Raising a lower bound a few Pauli strings at a time: one N–N π bond and two lone pairs of the cation N=N[CH+]F

The cation CH₂FN₂⁺ (SMILES N=N[CH+]F, with its heavy atoms numbered from the left). Bond lengths in Å: N1–N2 1.16. We keep 6 electrons in 4 localized RHF/6-31G orbitals, and freeze the other 24. Filled in the mean field: 1 = p(F), 2 = π(N1–N2), 3 = sp(N1). Empty: 4 = π*(N1–N2).

Let a_p and b_p remove an up and a down electron from orbital p, and E_pq = a_p†a_q + b_p†b_q. Then H = Σ h_pq E_pq + ½ Σ (pq|rs) (E_pq E_rs − δ_qr E_ps) is defined by these rounded integrals, with h_pq = h_qp and (pq|rs) = (qp|rs) = (rs|pq). Any others are set to zero. That can drop small repulsion integrals, apart from their mean field, which we add to h. With that and the rounding, this H is only a model of the active space. Energies are in millihartree.
h11 = −2554, h22 = −2748, h33 = −2845, h44 = −2478, h12 = −2, h13 = −7, h14 = −2, h24 = −129, h34 = −5
(11|11) = 867, (11|22) = 209, (11|33) = 162, (11|44) = 196, (22|22) = 556, (22|33) = 449, (22|44) = 552, (33|33) = 771, (33|44) = 547, (44|44) = 605
(23|23) = 26, (24|24) = 173, (34|34) = 52
(11|13) = −10, (11|14) = 2, (11|24) = −38, (11|34) = 2, (22|24) = −46, (33|13) = −10, (33|24) = 143, (44|13) = −2, (44|24) = 33
(13|24) = −6, (23|34) = 35

Number the spin orbitals so that c_p = a_p and c_(p+4) = b_p. The Jordan–Wigner transformation gives each a qubit, with c_j = Z_1⋯Z_(j−1)(X_j + iY_j)/2, so that its occupation is (1 − Z_j)/2. Then H is the average of this sum and its image under the exchange of up and down, j ↔ j + 4:
−7935.75 + 1553.5 Z1 + 1359.5 Z2 + 1340.5 Z3 + 993 Z4 − 2 Y1Y2 − 2 X1X2 − 3 Y3Y4 − 3 X3X4 + 104.5 Z1Z2 + 81 Z1Z3 + 98 Z1Z4 + 216.75 Z1Z5 + 104.5 Z1Z6 + 81 Z1Z7 + 98 Z1Z8 + 211.5 Z2Z3 + 189.5 Z2Z4 + 139 Z2Z6 + 224.5 Z2Z7 + 276 Z2Z8 − 54 Y2Y4 − 54 X2X4 + 247.5 Z3Z4 + 192.75 Z3Z7 + 273.5 Z3Z8 + 151.25 Z4Z8 − 19 Y1Z2Y3 − 19 X1Z2X3 − 48 Y2Z3Y4 − 48 X2Z3X4 − Z1Y3Y4 − Z1X3X4 − Z1Y7Y8 − Z1X7X8 − Y1Z2Z3Y4 − X1Z2Z3X4 + 19 Z1Y2Z3Y4 + 19 Z1X2Z3X4 + 5 Y1Z2Y3Z5 + 5 X1Z2X3Z5 + 19 Z1Y6Z7Y8 + 19 Z1X6Z7X8 − 3 Y1X2X3Y4 + 3 Y1Y2X3X4 + Y1Z2Y3Z4 + 5 Y1Z2Y3Z7 + Y1Z2Y3Z8 + 3 X1X2Y3Y4 − 3 X1Y2Y3X4 + X1Z2X3Z4 + 5 X1Z2X3Z7 + X1Z2X3Z8 + 23 Y2Z3Y4Z6 + 23 X2Z3X4Z6 + 6.5 Y2Y3Y6Y7 + 13 Y2Y3X6X7 + 17.5 Y2Y3Y7Y8 + 17.5 Y2Y3X7X8 − 71.5 Y2Z3Y4Z7 − 16.5 Y2Z3Y4Z8 + 6.5 X2X3X6X7 + 17.5 X2X3Y7Y8 + 17.5 X2X3X7X8 − 71.5 X2Z3X4Z7 − 16.5 X2Z3X4Z8 + 13 Y3Y4Y7Y8 + 26 Y3Y4X7X8 + 13 X3X4X7X8 − Y1Z2Z3Y4Z5 − X1Z2Z3X4Z5 − 3 Y1Z2Y3Y6Z7Y8 − 3 Y1Z2Y3X6Z7X8 − 3 X1Z2X3Y6Z7Y8 − 3 X1Z2X3X6Z7X8 + 43.25 Y2Z3Y4Y6Z7Y8 + 86.5 Y2Z3Y4X6Z7X8 + 43.25 X2Z3X4X6Z7X8

E₀ is the lowest energy of this finite-basis H for N↑ = 3 up and N↓ = 3 down electrons. ⟨H⟩ is linear in the moments, the expectation values of Pauli strings. As H is real, we can take the state to be real. Then strings with an odd number of Y's have moment zero, and so do those that change N↑ by an odd number. We also average the state over the exchange, so that images have the same moment. Minimizing ⟨H⟩ over all values of the moments that meet a chosen set of necessary conditions is a semidefinite program, and gives a lower bound (the moment or sum-of-squares hierarchy, or bootstrap).

The conditions that we impose are:
- Box bounds: every moment is within ±1.
- The square O†O has ⟨O†O⟩ ≥ 0 for every real combination O of the operators in a chosen basis, so that their moment matrix ⟨A†B⟩ is positive semidefinite. The basis can hold 1 and any string that is quadratic in the fermions: a single Z, or X or Y on each of two qubits with Z's between them, times i if it has one Y. The matrix has two blocks: mixed, for those that change N↑ by one, and same-spin, for the others. A moment enters the program when it first appears in H or in a condition, so a larger basis can bring new unknowns. So we test a candidate on the known part of its matrix, leaving out the operators whose products with it are new moments.
- Sum rules: ⟨(2N↑ − 6)P⟩ = ⟨(2N↓ − 6)P⟩ = 0 for every operator P that the basis can hold, where 2N↑ = 4 − Z1 − Z2 − Z3 − Z4 and 2N↓ = 4 − Z5 − Z6 − Z7 − Z8.

This H is small enough to diagonalize, so we do that first. To make a trial state, we take the main kets of the exact lowest state, and optimize and round their amplitudes. This trial state, which we don't normalize, gives an upper bound. Its kets give the qubits in order, with Z = 1 on 0 and Z = −1 on 1.
ψ = 100|11101110⟩ − 19|10111011⟩ − 5|11011101⟩ − 2|10111110⟩ − 2|11101011⟩
Its energy is U ≈ −10907.911, and its correlation energy, counted from its first ket, is 36. By the gap we mean U minus the lower bound, and by a gain or loss a rise or fall of the lower bound. We also use E₀ to judge our progress and decide when to stop.

We start with these operators in the basis:
Block same-spin: 1, Z1, Z2, Z3, Z4, Z5, Z6, Z7, Z8
The bound is then −11699.

At each step we look for single operators or small groups that would rule out the current minimizer, and shortlist them, mainly by cheap estimates that use ψ. We try each candidate by solving again, and keep the one that raises the bound most per operator. Those that we show or work through are picked afterwards: the winner, and a sample that favours large gains and violations. Choices are made before rounding, and ties or very near ties are broken arbitrarily. Gains, losses and computed bounds follow from the rounded gaps, so a very small gain or loss shows as zero. Moments, matrix entries, weights and other diagnostics are each rounded from unrounded values, so they can disagree in the last digits, or show as zero when small. Numbers are computed in floating point unless they are called proved. Proved bounds are rounded outwards, and the windows between them come from the printed numbers, as do percentages. By the minimizer we mean the optimal moments, taken near their analytic centre if they aren't unique.

In tables, O combines the new operators, and perhaps some already in the basis, so that its square has a negative average at the minimizer.

Steps 1 to 3, showing only what we keep:
step | gap | add | O | ⟨O†O⟩ | in ψ | gain
1 | 791 | Y2Z3Y4, X6Z7X8 | Z1 + Y2Z3Y4 − Z3 + X6Z7X8 | −8.0 | 1.3 | 400
2 | 391 | iX2Z3Y4 | Y2Z3Y4 + 0.7 iX2Z3Y4 + 0.7 X6Z7X8 | −0.78 | 0.17 | 77
3 | 314 | Y5Z6Y7 | Y5Z6Y7 + 0.6 Z4 + 0.6 Z8 − 1 | −3.4 | 1.2 | 44

The dual solution is a certificate: it writes ⟨H⟩ as the bound plus nonnegative terms, such as weighted squares. A term's slack is its value in ψ, so the slacks add up to the gap and show where the bound, or ψ, falls short. In a tight certificate, an operator's square can therefore have a large weight only if the operator nearly annihilates ψ. A certificate's split into squares isn't unique, so squares that we quote in different places can come from different splits.

Step 4. The gap is 270.3. We try 31 candidates, and show 10.
Terms with most slack, taking at most one from each block: 43(1 + ⟨Y2Z3Y4Y6Z7Y8⟩) has 27; 43(1 + ⟨X2Z3X4X6Z7X8⟩) has 27; 26(1 + ⟨Y3Y4X7X8⟩) has 23.
(a) The minimizer has ⟨Y1Z2Y3X6Z7X8⟩ = 1 (0.00 in ψ; coefficient −3 in ⟨H⟩, counting every term with this moment), ⟨X2Z3X4X6Z7X8⟩ = −1 (−0.36 in ψ; coefficient 43.25 in ⟨H⟩), ⟨Z4⟩ = 0.86 and ⟨Y1Y2X3X4⟩ = 0.01. For O = X2Z3X4 − 0.6 Y5Z6Y7 + 0.6 X6Z7X8 + 0.5 iX2Z3Y4,
⟨O†O⟩ = 1.97 − 1.2⟨Y1Z2Y3X6Z7X8⟩ + 1.2⟨X2Z3X4X6Z7X8⟩ − ⟨Z4⟩ + 0.72⟨Y1Y2X3X4⟩ = 1.97 − 1.20 − 1.20 − 0.86 + 0.01 = −1.28, against 0.61 in ψ.
Adding X2Z3X4 would constrain ⟨X2Z3X4X6Z7X8⟩ and ⟨Y1Z2Y3X6Z7X8⟩, whose box-bound terms have slack 27 + 3 = 30. It gains 46.7.
(b) The minimizer has ⟨X1Z2X3Z5⟩ = −1 (0.00 in ψ; coefficient 5 in ⟨H⟩), ⟨X1Z2X3Z6⟩ = 1 (0.00 in ψ; coefficient 0 in ⟨H⟩) and ⟨Z1Z2⟩ = 0.87. For O = Z1 − Z2 + X5Z6X7,
⟨O†O⟩ = 3 − 2⟨Z1Z2⟩ + 2⟨X1Z2X3Z5⟩ − 2⟨X1Z2X3Z6⟩ = 3.00 − 1.74 − 2.00 − 2.00 = −2.74, against 1.1 in ψ.
Adding X5Z6X7 would constrain ⟨X1Z2X3Z5⟩, ⟨X1Z2X3Z7⟩, ⟨X1Y2Y3X4⟩, ⟨X1Z2X3Y6Z7Y8⟩ and 2 more, whose box-bound terms have slack 4 + 4 + 3 + 3 + 2 = 16. It gains 29.1.
Gains from other candidates: Y1Z2Y3 → 4.9; X1Z2Z3X4 → 4.8; iX1Z2Z3Y4 → 6.0; X3X4 → 3.5; iX5Y6 → 5.9; iX5Z6Y7 → 13.1; Y6Z7Y8 → 39.4; iY2Z3Z4Z5Z6Z7X8, X3Z4Z5Z6X7 and iX3Z4Z5Z6Y7 → 11.1.
We keep X2Z3X4.

Step 5. The gap is 223.6. We try 30 candidates, and show 10.
(a) The minimizer has ⟨X1Z2X3Z5⟩ = −1 (0.00 in ψ; coefficient 5 in ⟨H⟩), ⟨X1Z2X3Z6⟩ = 1 (0.00 in ψ; coefficient 0 in ⟨H⟩) and ⟨Z1Z2⟩ = 0.90. For O = X1Z2X3 + Z5 − Z6,
⟨O†O⟩ = 3 + 2⟨X1Z2X3Z5⟩ − 2⟨X1Z2X3Z6⟩ − 2⟨Z1Z2⟩ = 3.00 − 2.00 − 2.00 − 1.80 = −2.80, against 1.1 in ψ.
Adding X1Z2X3 would bring in the new moment ⟨Y1Z2Y3X5Z6X7⟩, and constrain ⟨X1Z2X3Z5⟩, ⟨X1Z2X3Z7⟩, ⟨X1X2Y3Y4⟩, ⟨X1Y2Y3X4⟩ and 3 more, whose box-bound terms have slack 4 + 4 + 3 + 3 + 5 = 19. It gains 14.9.
(b) The minimizer has ⟨Y2Z3Y4Y6Z7Y8⟩ = −1 (−0.36 in ψ; coefficient 43.25 in ⟨H⟩), ⟨Y1X2X3Y4⟩ = 1 (0.00 in ψ; coefficient −3 in ⟨H⟩), ⟨Z2⟩ = −0.94 and ⟨Y1Z2Y3Y6Z7Y8⟩ = −0.02. For O = Y2Z3Y4 + Y6Z7Y8 + 0.6 iX2Z3Y4 − 0.6 Y5Z6Y7,
⟨O†O⟩ = 2.72 + 2⟨Y2Z3Y4Y6Z7Y8⟩ + 1.2⟨Z2⟩ − 1.2⟨Y1Z2Y3Y6Z7Y8⟩ − 1.2⟨Y1X2X3Y4⟩ = 2.72 − 2.00 − 1.13 + 0.02 − 1.20 = −1.59, against 0.87 in ψ.
Adding Y6Z7Y8 would constrain ⟨Y2Z3Y4Y6Z7Y8⟩ and ⟨Y1X2X3Y4⟩, whose box-bound terms have slack 27 + 3 = 30. It gains 31.1.
Gains from other candidates: iY1Z2Z3X4 → 4.4; Y1Z2Z3Y4 → 5.6; iX1Z2Z3Y4 → 5.9; iY5Z6Z7X8 → 4.5; Y5Z6Z7Y8 → 3.0; X5X6 → 3.8; X5Z6X7 → 26.6; iY2Z3Z4Z5Z6Z7X8, X3Z4Z5Z6X7 and iX3Z4Z5Z6Y7 → 12.7.
We keep Y6Z7Y8.

Step 6. The gap is 192.5. We try 30 candidates, and show 6.
Terms with most slack: 26(1 + ⟨Y3Y4X7X8⟩) has 23; 18(1 + ⟨Y2Y3Y7Y8⟩) has 18; 18(1 + ⟨Y2Y3X7X8⟩) has 18.
The off-diagonal moments that lower the minimizer's energy most, relative to ψ, are ⟨Y3Y4X7X8⟩ = −1 (−0.10 in ψ; coefficient 26 in ⟨H⟩), ⟨Y2Y3Y7Y8⟩ = −1 (0.00 in ψ; coefficient 17.5 in ⟨H⟩), ⟨Y2Y3X7X8⟩ = −1 (0.00 in ψ; coefficient 17.5 in ⟨H⟩) and ⟨X2X3Y7Y8⟩ = −1 (0.00 in ψ; coefficient 17.5 in ⟨H⟩).
The minimizer has ⟨X1Z2X3Z5⟩ = −1 (0.00 in ψ; coefficient 5 in ⟨H⟩), ⟨X1Z2X3Z6⟩ = 1 (0.00 in ψ; coefficient 0 in ⟨H⟩) and ⟨Z1Z2⟩ = 0.90. For O = Z1 − Z2 + X5Z6X7,
⟨O†O⟩ = 3 − 2⟨Z1Z2⟩ + 2⟨X1Z2X3Z5⟩ − 2⟨X1Z2X3Z6⟩ = 3.00 − 1.80 − 2.00 − 2.00 = −2.80, against 1.1 in ψ.
Adding X5Z6X7 would constrain ⟨X1Z2X3Z5⟩, ⟨X1Z2X3Z7⟩, ⟨X1X2Y3Y4⟩, ⟨X1Y2Y3X4⟩ and 4 more, whose box-bound terms have slack 4 + 4 + 3 + 3 + 8 = 22. It gains 28.8.
Other candidates:
add | O | ⟨O†O⟩ | in ψ | gain
X1X2 | X1X2 + Z3 + Z4 | −2.8 | 1.1 | 4.2
iX1Y2 | Z1 + iX1Y2 − Z2 | −2.8 | 1.1 | 6.0
Y5Z6Z7Y8 | Z1 − Z3 − Y5Z6Z7Y8 | −3.0 | 1.0 | 4.2
X5Z6Z7X8, Y7Y8 | Z1 − Z3 − X5Z6Z7X8 − Y7Y8 | −8.0 | 2.0 | 8.8
iY2Z3Z4Z5Z6X7, Y2Z3Z4Z5Z6Y7, X3Z4Z5Z6Z7X8 | Y2Z3Z4Z5Z6Y7 + 0.7 iY2Z3Z4Z5Z6X7 − 0.7 X3Z4Z5Z6Z7X8 | −0.79 | 0.59 | 13.2
We keep X5Z6X7. To see why X5Z6X7 and Y5Z6Y7 go together, note that X5Z6X7|11101110⟩ = −Y5Z6Y7|11101110⟩. So this ket of ψ is annihilated by X5Z6X7 + Y5Z6Y7. Its square averages to 0.010 in ψ, against 1.0 for X5Z6X7 alone. The new certificate has X5Z6X7 in the square of Y5Z6Y7 + X5Z6X7 + 0.38 Z8 + 0.35 Z6 + …, with weight 17.

Step 7. The gap is 163.7. We try 30 candidates, and show 7.
Gains from some candidates: Y1Y2 → 5.1; Y1Z2Z3Y4 → 5.4; X1X2 → 4.7; iY5X6 → 5.9; X5Z6Z7X8 → 5.8; iX5Z6Z7Y8 → 7.8; iY2Z3Z4Z5Z6X7, iX3Z4Z5Z6Z7Y8 and iY4Z5Z6X7 → 12.2.
A larger group can help where its members can't. So when progress is slow, we may also add many of a block's operators at once, and repeatedly drop those that the certificate needs least. Of the groups along the way that are small enough for one step (never over 14) and keep over 15% of the gain that the pruning starts with, we take the one that gains most per operator. Blocks that lack fewer than four operators are left out. A dash means that the operators added gain too little to be worth pruning, or that pruning left no such group. In blocks same-spin and mixed the pruning starts from only 40 of the missing operators.
block | missing operators | gain from all | group left by pruning | its gain | per operator
same-spin | 41 | 152.1 | iY3X4, Y3Y4, X3X4, Y6Y7, X6X7, Y7Y8 | 104.3 | 17.4
mixed | 64 | 161.7 | X2Z3Z4Z5X6, X2Z3Z4Z5Z6Z7X8, iX2Z3Z4Z5Z6Z7Y8, iY3Z4Z5Z6X7, Y3Z4Z5Z6Y7 | 39.2 | 7.8
We keep iY3X4, Y3Y4, X3X4, Y6Y7, X6X7 and Y7Y8.

Step 8. The gap is 59.4. We try 29 candidates, and show 8.
(a) The minimizer has ⟨Y2Y3X6X7⟩ = −1 (0.02 in ψ; coefficient 13 in ⟨H⟩), ⟨Y2Y3Y6Y7⟩ = −1 (0.02 in ψ; coefficient 6.5 in ⟨H⟩), ⟨X2X3X6X7⟩ = −1 (0.02 in ψ; coefficient 6.5 in ⟨H⟩) and ⟨Z2Z3⟩ = 0.78. For O = Y2Y3 + X2X3 + Y6Y7 + X6X7,
⟨O†O⟩ = 4 − 4⟨Z2Z3⟩ + 2⟨Y2Y3Y6Y7⟩ + 4⟨Y2Y3X6X7⟩ + 2⟨X2X3X6X7⟩ = 4.00 − 3.12 − 2.00 − 4.00 − 2.00 = −7.12, against 0.45 in ψ.
Adding Y2Y3 and X2X3 would bring in 4 new moments, and constrain ⟨Y2Y3X6X7⟩, ⟨Y2Y3Y6Y7⟩ and ⟨X2X3X6X7⟩, whose box-bound terms have slack 13 + 7 + 7 = 27. They gain 28.8, and separately they gain 14.1 and 14.3.
(b) The minimizer has ⟨X1Z2Z3X4Z5⟩ = 1 (0.00 in ψ; coefficient −1 in ⟨H⟩), ⟨X1Z2Z3X4Z6⟩ = −0.69 (0.00 in ψ; coefficient 0 in ⟨H⟩) and ⟨Z1Z2⟩ = 0.93. For O = Z1 − 0.9 Z2 − 0.9 X5Z6Z7X8,
⟨O†O⟩ = 2.62 − 1.8⟨Z1Z2⟩ − 1.8⟨X1Z2Z3X4Z5⟩ + 1.62⟨X1Z2Z3X4Z6⟩ = 2.62 − 1.67 − 1.80 − 1.12 = −1.97, against 0.95 in ψ.
Adding X5Z6Z7X8 would bring in 5 new moments, and constrain ⟨X1X2Z4⟩ and ⟨X1Z2Z3X4Z5⟩, whose box-bound terms have slack 1 + 1 = 2. It gains 3.2.
Gains from other candidates: Y1Z2Z3Y4 → 3.3; Y2Y3 → 14.1; iX3Y4 → 2.2; iY5X6 → 3.0; Y5Z6Z7Y8 → 3.5; X2Z3Z4Z5X6, iY3Z4Z5Z6X7 and Y3Z4Z5Z6Y7 → 6.9.
We keep Y2Y3 and X2X3. The new certificate has Y2Y3 in the square of iY3X4 − 0.76 X3X4 − 0.42 Y7Y8 − 0.3 X6X7 − 0.28 Y2Y3 + …, with weight 38, and its cross terms with Y2Y3 supply 6.5 of the coefficient 13 of ⟨Y2Y3X6X7⟩ in ⟨H⟩.

Step 9. The gap is 30.6. We try 29 candidates, and show 9.
(a) The minimizer has ⟨Y1Z2Z3Y4Z5⟩ = 1 (0.00 in ψ; coefficient −1 in ⟨H⟩), ⟨Y1Z3Y4⟩ = −1 (0.00 in ψ; coefficient 0 in ⟨H⟩) and ⟨Z1Z6⟩ = 0.85. For O = Z1 − Y5Z6Z7Y8 − Z6,
⟨O†O⟩ = 3 − 2⟨Y1Z2Z3Y4Z5⟩ − 2⟨Z1Z6⟩ + 2⟨Y1Z3Y4⟩ = 3.00 − 2.00 − 1.70 − 2.00 = −2.70, against 1.1 in ψ.
Adding Y5Z6Z7Y8 would bring in 7 new moments, and constrain ⟨Y1Z2Z3Y4Z5⟩, ⟨Y1Z3Y4⟩ and ⟨Y1Y2Z4⟩, whose box-bound terms have slack 1.0 + 1.0 + 1.0 = 3.0. It gains 3.0.
(b) The minimizer has ⟨X3X4X7X8⟩ = −1 (−0.10 in ψ; coefficient 13 in ⟨H⟩) and ⟨Z3⟩ = −0.92. For O = X3X4 − 0.7 iY3X4 + 0.7 X7X8,
⟨O†O⟩ = 1.98 + 1.4⟨Z3⟩ + 1.4⟨X3X4X7X8⟩ = 1.98 − 1.29 − 1.40 = −0.71, against 0.45 in ψ.
Adding X7X8 would constrain ⟨X3X4X7X8⟩, whose box-bound term has slack 11.7. It gains 8.0.
Gains from other candidates: Y1Z2Z3Y4 → 3.2; iX1Y2 → 3.0; X1Z2Z3X4 → 3.3; iY2Z3X4 → 2.4; Y3Z4Z5Z6Y7, iX3Z4Z5Z6Y7 and iY4Z5Z6Z7X8 → 7.4; iY3Z4Z5Z6Z7X8, X3Z4Z5Z6Z7X8 and Y4Z5Z6Y7 → 7.4; X3Z4Z5Z6Z7X8, iY4Z5Z6X7 and Y4Z5Z6Y7 → 7.4.
We keep X7X8. The new certificate has X7X8 in the square of iY3X4 − 0.9 X3X4 − 0.28 X7X8 − 0.23 Y3Y4 + …, with weight 26, and its cross terms with X7X8 supply all of the coefficient 13 of ⟨X3X4X7X8⟩ in ⟨H⟩.

If a square averages to −v at the minimizer, forcing it up to zero should raise the bound by about kv²/2, where k is its stiffness. A new operator often gains more than that, since it allows other squares too. One extra solve gives the stiffness of every square: 1/k = gᵀ(∇²Φ)⁻¹g, where g is the gradient of that average with respect to the independent moments, and Φ = −μ Σ log det is the interior-point solver's barrier, summed over the blocks and scalar inequalities, at the central path's point with μ = gap/200. These estimates can be a poor guide, so we leave them out at steps where box bounds account for much of the gap, and out of a step's table, or its set of worked examples, if that has an estimate far above the gap.

Step 10. The gap is 22.55. We try 30 candidates, and show 14.
(a) The minimizer has ⟨X2Z3X4X6Z7X8⟩ = −0.53 (−0.36 in ψ; coefficient 43.25 in ⟨H⟩) and ⟨Z2⟩ = −0.918. For O = X6Z7X8 − 0.9 iY6Z7X8 + 0.5 X2Z3X4,
⟨O†O⟩ = 2.06 + 1.8⟨Z2⟩ + ⟨X2Z3X4X6Z7X8⟩ = 2.060 − 1.652 − 0.530 = −0.122, against 0.022 in ψ.
Adding iY6Z7X8 would bring in the new moments ⟨X2Z3Y4Y6Z7X8⟩ and ⟨Y2Z3X4Y7X8⟩, and give the enlarged matrix the lowest eigenvalue −0.12, whose eigenvector's square has stiffness 150, which suggests a gain of 1.1. It gains 3.55.
(b) The minimizer has ⟨Y1Y2⟩ = 0.52 (0.00 in ψ; coefficient −2 in ⟨H⟩), ⟨X1X2⟩ = 0.52 (0.00 in ψ; coefficient −2 in ⟨H⟩) and ⟨Z1Z2⟩ = 0.92. For O = Z5 − Z6 − 0.8 iY5X6,
⟨O†O⟩ = 2.64 − 2⟨Z1Z2⟩ − 1.6⟨X1X2⟩ − 1.6⟨Y1Y2⟩ = 2.64 − 1.84 − 0.83 − 0.83 = −0.86, against 0.78 in ψ.
Adding iY5X6 would bring in the new moments ⟨Y1X2X6Z7Y8⟩ and ⟨Y1X2Y7X8⟩, and give eigenvalue −0.44 and stiffness 29, so we expect 2.8. It gains 2.82.
Gains from other candidates: Y1Y2 → 2.23; iY1Z2X3 and iX1Z2Y3 → 3.22; Y1Z2Z3Y4 → 3.13; iX1Y2 → 2.98; X1Z2Z3X4 → 3.29; iX1Z2Z3Y4 → 3.03; iY2Z3X4 → 3.46; iY5Z6Z7X8 → 2.37; Y5Z6Z7Y8 → 2.89; X5X6 → 2.49; X5Z6Z7X8 → 2.99; X1Z2Z3Z4X5, iX1Z2Z3Z4Y5 and Y4Y5 → 1.39.
We keep iY6Z7X8. Note that iY6Z7X8|11101110⟩ = X6Z7X8|11101110⟩. So this ket of ψ is annihilated by iY6Z7X8 − X6Z7X8. Its square averages to 0.14 in ψ, against 1.0 for iY6Z7X8 alone. The new certificate has iY6Z7X8 in the square of iY6Z7X8 − 0.95 X6Z7X8 + 0.17 Z8 + 0.42 + …, with weight 82, and its cross terms with iY6Z7X8 supply −28 of the coefficient −48 of ⟨Y2Z3Y4⟩ in ⟨H⟩.

Step 11. The gap is 19.00. We try 30 candidates, and show 6.
Terms with most slack: the square of iY3X4 − 0.78 X3X4 − 0.33 Y3Y4 − 0.33 Y7Y8 + … with weight 55 has 7.1.
Off the diagonal, the energy is lowered most by ⟨Y2Y3Y6Y7⟩ = −1.00 (0.02 in ψ; coefficient 6.5 in ⟨H⟩), ⟨X2X3X6X7⟩ = −1.00 (0.02 in ψ; coefficient 6.5 in ⟨H⟩) and ⟨Y3Y4X7X8⟩ = −0.31 (−0.10 in ψ; coefficient 26 in ⟨H⟩).
add | O | ⟨O†O⟩ | in ψ | gain
iY1Z2Z3X4 | iX2Z3Y4 − 0.9 iY1Z2Z3X4 + 0.8 X2Z3X4 | −1.4 | 1.0 | 2.90
X5Z6Z7X8 | Z1 − X5Z6Z7X8 − Z6 | −2.8 | 1.1 | 3.80
Y1Z2Z3Y4 | Y1Z2Z3Y4 + Z2 − Z5 | −2.8 | 1.1 | 3.80
X1Z2Z3X4 | X1Z2Z3X4 + Z2 − Z5 | −2.8 | 1.1 | 3.73
iX5Y6 | iX5Y6 + 0.8 Z5 − 0.8 Z6 + 0.7 iY6Z7X8 | −1.4 | 1.5 | 2.89
X1Z2Z3Z4X5, iY4X5, Y4Y5 | Y4Y5 − 0.9 X1Z2Z3Z4X5 + 0.9 iY4X5 | −1.8 | 0.82 | 1.43
We keep X5Z6Z7X8.

Step 12. The gap is 15.20. We try 29 candidates, and show 10.
(a) The minimizer has ⟨Y3Y4Y7Y8⟩ = −0.48 (−0.10 in ψ; coefficient 13 in ⟨H⟩) and ⟨Z3⟩ = −0.936. For O = Y3Y4 + 0.9 iX3Y4 + 0.5 Y7Y8,
⟨O†O⟩ = 2.06 + 1.8⟨Z3⟩ + ⟨Y3Y4Y7Y8⟩ = 2.060 − 1.685 − 0.480 = −0.105, against 0.17 in ψ.
Adding iX3Y4 would bring in the new moment ⟨Y2Z3X4X7Y8⟩, and give eigenvalue −0.071 and stiffness 68, so we expect 0.17. It gains 1.31.
(b) The minimizer has ⟨Y1Z2Z3Y4Z5⟩ = 1 (0.00 in ψ; coefficient −1 in ⟨H⟩) and ⟨Z1⟩ = −0.99. For O = Y1Z2Z3Z4Y5 + 0.7 iX1Z2Z3Z4Y5 − 0.7 X4X5,
⟨O†O⟩ = 1.98 + 1.4⟨Z1⟩ − 1.4⟨Y1Z2Z3Y4Z5⟩ = 1.98 − 1.39 − 1.40 = −0.81, against 0.58 in ψ.
Adding Y1Z2Z3Z4Y5, iX1Z2Z3Z4Y5 and X4X5 would give eigenvalue −0.41 and stiffness 26, so we expect 2.2. They gain 0.88.
Gains from other candidates: Y1Z2Z3Y4 → 0.97; X1X2 → 0.00; X1Z2Z3X4 → 0.21; iX2Y3 → 0.01; Y5Z6Z7Y8 → 1.00; iY6X7 → 0.02; iX7Y8 → 1.05; Y1Z2Z3Z4Z5Z6Z7Y8, X1Z2Z3Z4X5 and iX1Z2Z3Z4Y5 → 0.88.
We keep iX3Y4. Note that iX3Y4|11101110⟩ = −Y3Y4|11101110⟩. So this ket of ψ is annihilated by iX3Y4 + Y3Y4. Its square averages to 0.010 in ψ, against 1.0 for iX3Y4 alone. The new certificate has iX3Y4 in the square of Y3Y4 + 0.95 iX3Y4 + 0.22 Y7Y8 + 0.22 X7X8 + …, with weight 28.

Step 13. The gap is 13.89. We try 29 candidates, and show 8.
Terms with most slack: the square of X3X4 + Y3Y4 − 0.92 iY3X4 + 0.92 iX3Y4 + … with weight 17 has 6.3.
Off the diagonal, the energy is lowered most by ⟨Y2Y3X6X7⟩ = −1.00 (0.02 in ψ; coefficient 13 in ⟨H⟩), ⟨Y3Y4X7X8⟩ = −0.36 (−0.10 in ψ; coefficient 26 in ⟨H⟩), ⟨Y3Y4Y7Y8⟩ = −0.36 (−0.10 in ψ; coefficient 13 in ⟨H⟩) and ⟨X3X4X7X8⟩ = −0.36 (−0.10 in ψ; coefficient 13 in ⟨H⟩).
add | lowest eigenvector of the enlarged matrix | eigenvalue −v | eigenvector's square in ψ | k | kv²/2 | gain
Y1Y2 | 0.6 Z4 + 0.6 Z8 + 0.2 Y1Y2 − 0.4 + … | −0.027 | 0.17 | 7.3 | <0.01 | 0.00
Y1Z2Z3Y4 | 0.7 Z5 − 0.5 Y1Z2Z3Y4 − 0.3 Z7 − 0.3 Z6 + … | −0.73 | 0.31 | 6.4 | 1.7 | 0.97
Y5Y6 | 0.6 Z8 + 0.6 Z4 + 0.2 Y5Y6 − 0.4 + … | −0.027 | 0.16 | 7.6 | <0.01 | 0.18
Y5Z6Z7Y8 | 0.6 Z1 − 0.6 Y5Z6Z7Y8 − 0.3 Z3 + 0.3 X5Z6Z7X8 + … | −0.86 | 0.13 | 6.3 | 2.3 | 1.01
iX6Y7 | 0.5 iX6Y7 − 0.5 X6X7 + 0.5 Y6Y7 − 0.4 Y2Y3 + … | −0.60 | 0.65 | 0.33 | 0.06 | 0.05
iY1Z2Z3Z4X5, Y1Z2Z3Z4Y5, iX1Z2Z3Z4Z5Z6Z7Y8 | 0.7 iY1Z2Z3Z4X5 + 0.5 iX1Z2Z3Z4Z5Z6Z7Y8 + 0.5 Y1Z2Z3Z4Y5 | −0.41 | 0.30 | 28 | 2.4 | 0.89
iY1Z2Z3Z4X5, X1Z2Z3Z4X5, iX4Y5 | 0.7 iY1Z2Z3Z4X5 + 0.5 iX4Y5 − 0.5 X1Z2Z3Z4X5 | −0.41 | 0.30 | 28 | 2.4 | 0.89
Y1Z2Z3Z4Z5Z6Z7Y8, X1Z2Z3Z4X5, iX1Z2Z3Z4Y5 | 0.7 X1Z2Z3Z4X5 − 0.5 Y1Z2Z3Z4Z5Z6Z7Y8 − 0.5 iX1Z2Z3Z4Y5 | −0.41 | 0.30 | 28 | 2.4 | 0.89
We keep Y5Z6Z7Y8.

Step 14. The gap is 12.88. We try 30 candidates, and show 13.
(a) The minimizer has ⟨Y2Y3X6X7⟩ = −0.96 (0.02 in ψ; coefficient 13 in ⟨H⟩) and ⟨Z3⟩ = −0.93. For O = iY2Z3Z4Z5Z6X7 + 0.7 Y2Z3Z4Z5Z6Y7 + 0.7 iX3Z4Z5Y6,
⟨O†O⟩ = 1.98 + 1.4⟨Z3⟩ + 1.4⟨Y2Y3X6X7⟩ = 1.98 − 1.30 − 1.34 = −0.66, against 0.61 in ψ.
Adding iY2Z3Z4Z5Z6X7, Y2Z3Z4Z5Z6Y7 and iX3Z4Z5Y6 would give eigenvalue −0.33 and stiffness 1.1, so we expect 0.06. They gain 0.00. The new minimizer satisfies this square mainly by moving ⟨Y2Y3X6X7⟩ from −0.96 to −0.36.
(b) The minimizer has ⟨Y1Z2Z3Y4X6Z7X8⟩ = 0.36 (0.00 in ψ; coefficient 0 in ⟨H⟩), ⟨Z2⟩ = −0.912 and ⟨Y2Z3Y4X6Z7X8⟩ = −0.39. For O = X2Z3X4 − 0.9 iY2Z3X4 + 0.4 Y6Z7Y8 − 0.3 Y5Z6Z7Y8,
⟨O†O⟩ = 2.06 + 1.8⟨Z2⟩ + 0.8⟨Y2Z3Y4X6Z7X8⟩ − 0.6⟨Y1Z2Z3Y4X6Z7X8⟩ = 2.060 − 1.642 − 0.312 − 0.216 = −0.110, against 0.095 in ψ.
Adding iY2Z3X4 would bring in the new moment ⟨Y2Z3X4Y6Z7X8⟩, and give eigenvalue −0.074 and stiffness 18, so we expect 0.05. It gains 0.60.
Gains from other candidates: iY1X2 → 0.20; iY1X2 and iX1Y2 → 0.23; Y1Y2 → 0.00; iY2X3 → 0.00; iX2Y3 → 0.00; iY5Z6X7 → 0.14; iY5Z6Z7X8 → 0.24; X5X6 → 0.09; iX5Z6Z7Y8 → 0.23; iY6X7 → 0.12; iX6Z7Y8 → 0.54.
We keep iY2Z3X4. The new certificate has iY2Z3X4 in the square of Z7 + 0.9 Z3 + 0.59 Z4 + 0.43 iY2Z3X4 + 1.55 + …, with weight 80, and its cross terms with iY2Z3X4 supply −41 of the coefficient −48 of ⟨Y2Z3Y4⟩ in ⟨H⟩.

Step 15. The gap is 12.28. We try 48 candidates, and show 5.
Gains from some candidates: iY1Z2X3 → 0.03; iY2X3 → 0.00; iY5Z6Z7X8 → 0.08; X2Z3Z4Z5Z6X7, iX2Z3Z4Z5Z6Y7 and iY3Z4Z5X6 → 0.00; iX2Z3Z4Z5Z6Y7, iY3Z4Z5X6 and Y3Z4Z5Y6 → 0.00.
We again add many operators at once and prune them. In block mixed the pruning starts from only 40 of the missing operators.
block | missing operators | gain from all | group left by pruning | its gain | per operator
same-spin | 27 | 0.67 | iY1Z2X3, iX1Z2Y3 | 0.38 | 0.19
mixed | 64 | 12.26 | iY2Z3Z4Z5X6, Y2Z3Z4Z5Y6, X2Z3Z4Z5X6, iX2Z3Z4Z5Y6 | 0.99 | 0.25
We keep iY2Z3Z4Z5X6, Y2Z3Z4Z5Y6, X2Z3Z4Z5X6 and iX2Z3Z4Z5Y6.

Step 16. The gap is 11.29. We try 30 candidates, and show 9.
add | eigenvector | −v | in ψ | k | kv²/2 | gain
Y1Z2Z3Y4, iX1Z2Z3Y4 | 0.6 Y1Z2Z3Y4 + 0.5 iX1Z2Z3Y4 − 0.4 Z6 + 0.3 Z8 + … | −0.28 | 0.072 | 2.0 | 0.08 | 0.41
iY2X3 | 0.5 iY2X3 + 0.5 Y2Y3 − 0.5 X2X3 + 0.4 X6X7 + … | −0.60 | 0.65 | 0.26 | 0.05 | 0.01
iX2Y3 | 0.5 iX2Y3 − 0.5 X2X3 + 0.5 Y2Y3 − 0.4 Y6Y7 + … | −0.60 | 0.65 | 0.26 | 0.05 | 0.01
iX5Z6Z7Y8 | 0.5 iX5Z6Z7Y8 + 0.4 Y5Z6Z7Y8 − 0.4 Z2 + 0.3 Z4 + … | −0.33 | 0.11 | 1.5 | 0.08 | 0.15
iY6X7 | 0.5 iY6X7 + 0.5 Y6Y7 − 0.5 X6X7 + 0.4 X2X3 + … | −0.61 | 0.65 | 0.27 | 0.05 | 0.09
iX6Y7 | 0.5 iX6Y7 − 0.5 X6X7 + 0.5 Y6Y7 − 0.4 Y2Y3 + … | −0.60 | 0.65 | 0.26 | 0.05 | 0.01
X3Z4Z5Z6X7 | 0.7 Y2Z3Z4Z5Y6 − 0.5 X3Z4Z5Z6X7 + 0.3 iY2Z3Z4Z5X6 + 0.3 iX2Z3Z4Z5Y6 | −0.43 | 0.36 | 0.81 | 0.07 | 0.00
Y4Z5Z6Z7Y8 | 0.5 Y2Z3Z4Z5Y6 − 0.5 X2Z3Z4Z5X6 + 0.5 iY2Z3Z4Z5X6 + 0.3 Y4Z5Z6Z7Y8 + … | −0.14 | 0.001 | 730 | 7.2 | 1.87
X4Z5Z6Z7X8 | 0.5 X2Z3Z4Z5X6 − 0.5 Y2Z3Z4Z5Y6 − 0.5 iY2Z3Z4Z5X6 + 0.3 X4Z5Z6Z7X8 + … | −0.14 | 0.001 | 730 | 7.2 | 1.87
We keep Y4Z5Z6Z7Y8. The new certificate has Y4Z5Z6Z7Y8 in the square of Y2Z3Z4Z5Y6 − 0.95 X2Z3Z4Z5X6 + 0.91 iY2Z3Z4Z5X6 + 0.72 Y4Z5Z6Z7Y8 + …, with weight 8.9.

Step 17. The gap is 9.42. We try 29 candidates, and show 9.
Terms with most slack: the square of X3X4 + Y3Y4 − 0.92 iY3X4 + 0.92 iX3Y4 + … with weight 17 has 6.4.
add | eigenvector | −v | in ψ | k | kv²/2 | gain
iY1Z2X3, iX1Z2Y3 | 0.4 Z1 + 0.4 X2X3 + 0.4 Y2Y3 + 0.3 iX1Z2Y3 + … | −0.026 | 0.053 | 380 | 0.13 | 0.58
iY2X3 | 0.5 iY2X3 + 0.5 Y2Y3 − 0.5 X2X3 − 0.4 Y6Y7 + … | −0.60 | 0.64 | 0.22 | 0.04 | 0.02
iY5X6 | 0.6 Z6 − 0.6 Z5 + 0.3 Z4 + 0.07 iY5X6 + … | −0.0044 | 0.045 | 160 | <0.01 | 0.10
iY5X6, iX5Y6 | 0.5 Z6 − 0.5 Z5 + 0.4 iY5X6 − 0.4 iX5Y6 + … | −0.062 | 0.025 | 52 | 0.10 | 0.13
iX5Z6Y7 | 0.6 iX5Z6Y7 + 0.5 Y5Z6Y7 + 0.4 Y6Y7 − 0.3 iY6Z7X8 + … | −0.044 | 0.18 | 2.4 | <0.01 | 0.15
iY6X7 | 0.5 iY6X7 + 0.5 Y6Y7 − 0.5 X6X7 + 0.4 X2X3 + … | −0.60 | 0.64 | 0.23 | 0.04 | 0.08
iX6Y7 | 0.5 iX6Y7 − 0.5 X6X7 + 0.5 Y6Y7 − 0.4 Y2Y3 + … | −0.60 | 0.65 | 0.22 | 0.04 | 0.01
iX3Z4Z5Z6Y7 | 0.7 iY2Z3Z4Z5X6 − 0.5 iX3Z4Z5Z6Y7 + 0.3 Y2Z3Z4Z5Y6 − 0.3 X2Z3Z4Z5X6 + … | −0.33 | 0.23 | 0.79 | 0.04 | 0.00
X4Z5Z6Z7X8 | 0.5 Y2Z3Z4Z5Y6 − 0.5 X2Z3Z4Z5X6 + 0.5 iY2Z3Z4Z5X6 − 0.2 X4Z5Z6Z7X8 + … | −0.020 | 0.0033 | 5900 | 1.2 | 1.06
We keep X4Z5Z6Z7X8.

Step 18. The gap is 8.36. We try 30 candidates, and show 9.
add | eigenvector | −v | in ψ | k | kv²/2 | gain
iY1Z2X3, iX1Z2Y3 | 0.4 X2X3 + 0.4 Y2Y3 + 0.4 Z1 − 0.3 iY1Z2X3 + … | −0.026 | 0.058 | 370 | 0.13 | 0.46
iY2X3 | 0.5 iY2X3 + 0.5 Y2Y3 − 0.5 X2X3 + 0.4 X6X7 + … | −0.60 | 0.64 | 0.20 | 0.04 | 0.03
iX2Y3 | 0.5 iX2Y3 − 0.5 X2X3 + 0.5 Y2Y3 − 0.4 Y6Y7 + … | −0.60 | 0.64 | 0.20 | 0.04 | 0.03
iY5Z6Z7X8 | 0.6 X5Z6Z7X8 − 0.5 iY5Z6Z7X8 − 0.4 iY6Z7X8 + 0.3 Y6Z7Y8 + … | −0.076 | 0.078 | 6.0 | 0.02 | 0.15
iX5Z6Z7Y8 | 0.6 iX5Z6Z7Y8 − 0.5 iY6Z7X8 + 0.4 Y5Z6Z7Y8 + 0.3 Y6Z7Y8 + … | −0.11 | 0.061 | 6.9 | 0.04 | 0.14
iY6X7 | 0.5 iY6X7 + 0.5 Y6Y7 − 0.5 X6X7 + 0.4 X2X3 + … | −0.60 | 0.64 | 0.20 | 0.04 | 0.09
Y3Z4Z5Z6Y7 | 0.7 X2Z3Z4Z5X6 − 0.5 Y3Z4Z5Z6Y7 + 0.3 X4Z5Z6Z7X8 − 0.3 iY2Z3Z4Z5X6 + … | −0.54 | 0.28 | 0.63 | 0.09 | 0.00
iX3Z4Z5Z6Y7 | 0.7 iY2Z3Z4Z5X6 − 0.5 iX3Z4Z5Z6Y7 + 0.3 Y2Z3Z4Z5Y6 − 0.3 X2Z3Z4Z5X6 + … | −0.34 | 0.22 | 0.70 | 0.04 | 0.00
iY4Z5Z6Z7X8, iX4Z5Z6Z7Y8 | 0.5 iX4Z5Z6Z7Y8 + 0.5 iY4Z5Z6Z7X8 − 0.5 Y4Z5Z6Z7Y8 + 0.5 X4Z5Z6Z7X8 + … | −0.067 | 0.0091 | 220 | 0.49 | 0.94
We keep iY4Z5Z6Z7X8 and iX4Z5Z6Z7Y8.

Steps 19 and 20, showing only what we keep:
step | gap | add | O | ⟨O†O⟩ | in ψ | gain
19 | 7.42 | Y3Z4Z5Z6Y7 | X2Z3Z4Z5X6 − 0.7 iY2Z3Z4Z5X6 − 0.7 Y3Z4Z5Z6Y7 | −0.67 | 0.70 | 0.78
20 | 6.64 | iY7X8 | Y3Y4 + X7X8 + 0.9 iX3Y4 − 0.9 iY7X8 | −0.58 | 0.001 | 1.37

Step 21. The gap is 5.27. We try 32 candidates, and show 5.
Off the diagonal, the energy is lowered most by ⟨Y3Y4X7X8⟩ = −0.22 (−0.10 in ψ; coefficient 26 in ⟨H⟩), ⟨Y2Z3Y4X6Z7X8⟩ = −0.392 (−0.365 in ψ; coefficient 86.5 in ⟨H⟩), ⟨Y3Y4Y7Y8⟩ = −0.23 (−0.10 in ψ; coefficient 13 in ⟨H⟩) and ⟨X3X4X7X8⟩ = −0.23 (−0.10 in ψ; coefficient 13 in ⟨H⟩).
Gains from some candidates: iY5Z6X7 → 0.06; iY5Z6Z7X8 → 0.23; iX6Y7 → 0.09; iY2Z3Z4Z5Z6Z7X8 and iX2Z3Z4Z5Z6Z7Y8 → 0.33; iX3Z4Z5Z6Y7 → 0.09.
We again add many operators at once and prune them. In block mixed the pruning starts from only 40 of the missing operators.
block | missing operators | gain from all | group left by pruning | its gain | per operator
same-spin | 26 | 1.83 | iY6X7, iX6Y7 | 1.36 | 0.68
mixed | 55 | 5.25 | iY3Z4Z5Z6X7, iX3Z4Z5Z6Y7 | 3.18 | 1.59
We keep iY3Z4Z5Z6X7 and iX3Z4Z5Z6Y7.

At step 14 we also tried adding many operators at once and pruning them, but got no better small group. With 33 operators added, the bound is −10910.001 and the gap is 2.090. We stop here to keep the program small.

Gains from completing one block: same-spin → 1.024; mixed → 2.068.
Putting every allowed operator into the basis would leave a gap of 0.021.

To see which of the first 18 choices still matter, we take each out of the final basis in turn:
operators | gain when added | loss if removed now
Y2Z3Y4, X6Z7X8 | 400 | 15.56
iX2Z3Y4 | 77 | 1.98
Y5Z6Y7 | 44 | 25.20
X2Z3X4 | 46.7 | 6.67
Y6Z7Y8 | 31.1 | 6.01
X5Z6X7 | 28.8 | 25.28
iY3X4, Y3Y4, X3X4, Y6Y7, X6X7, Y7Y8 | 104.3 | 35.9
Y2Y3, X2X3 | 28.8 | 0.011
X7X8 | 8.0 | 0.197
iY6Z7X8 | 3.55 | 1.26
X5Z6Z7X8 | 3.80 | 1.23
iX3Y4 | 1.31 | 1.75
Y5Z6Z7Y8 | 1.01 | 1.20
iY2Z3X4 | 0.60 | 0.058
iY2Z3Z4Z5X6, Y2Z3Z4Z5Y6, X2Z3Z4Z5X6, iX2Z3Z4Z5Y6 | 0.99 | 3.83
Y4Z5Z6Z7Y8 | 1.87 | 0.185
X4Z5Z6Z7X8 | 1.06 | 0.266
iY4Z5Z6Z7X8, iX4Z5Z6Z7Y8 | 0.94 | 0.232

The sum-of-squares certificate for the conditions that we chose, rounded to rational numbers and verified in exact arithmetic, proves E₀ ≥ −10910.001. These are some of its main squares:
weight | operator | slack
190 | Z2 + 0.91 Z3 + 0.84 Z4 + 1.53 + … | 0.03
102 | Y3Z4Z5Z6Y7 + 0.51 iY3Z4Z5Z6X7 + 0.5 iX3Z4Z5Z6Y7 − 0.09 X4Z5Z6Z7X8 + … | 0.20
76 | Y2Z3Y4 + 0.9 iX2Z3Y4 − 0.51 Z7 − 0.61 + … | 0.40
49 | X6Z7X8 − 0.91 iY6Z7X8 − 0.59 Z3 − 0.55 + … | 0.20
37 | Y3Y4 + 0.98 iX3Y4 + 0.27 iY3X4 − 0.26 X3X4 + … | 0.42
21 | iX2Z3Z4Z5Y6 + 0.84 Y2Z3Z4Z5Y6 − 0.84 X2Z3Z4Z5X6 + 0.62 iY2Z3Z4Z5X6 + … | 0.02
Note that Z2|11101110⟩ = −|11101110⟩. So this ket of ψ is annihilated by Z2 + 1. Its square averages to 0.14 in ψ, against 1.0 for Z2 alone.

With the trial state, we have proved −10910.001 ≤ E₀ ≤ −10907.910, a window of 2.091, or 5.8% of ψ's correlation energy. Our earlier diagonalization gave E₀ ≈ −10907.932, so the lower bound is off by 2.069 and the upper by 0.022.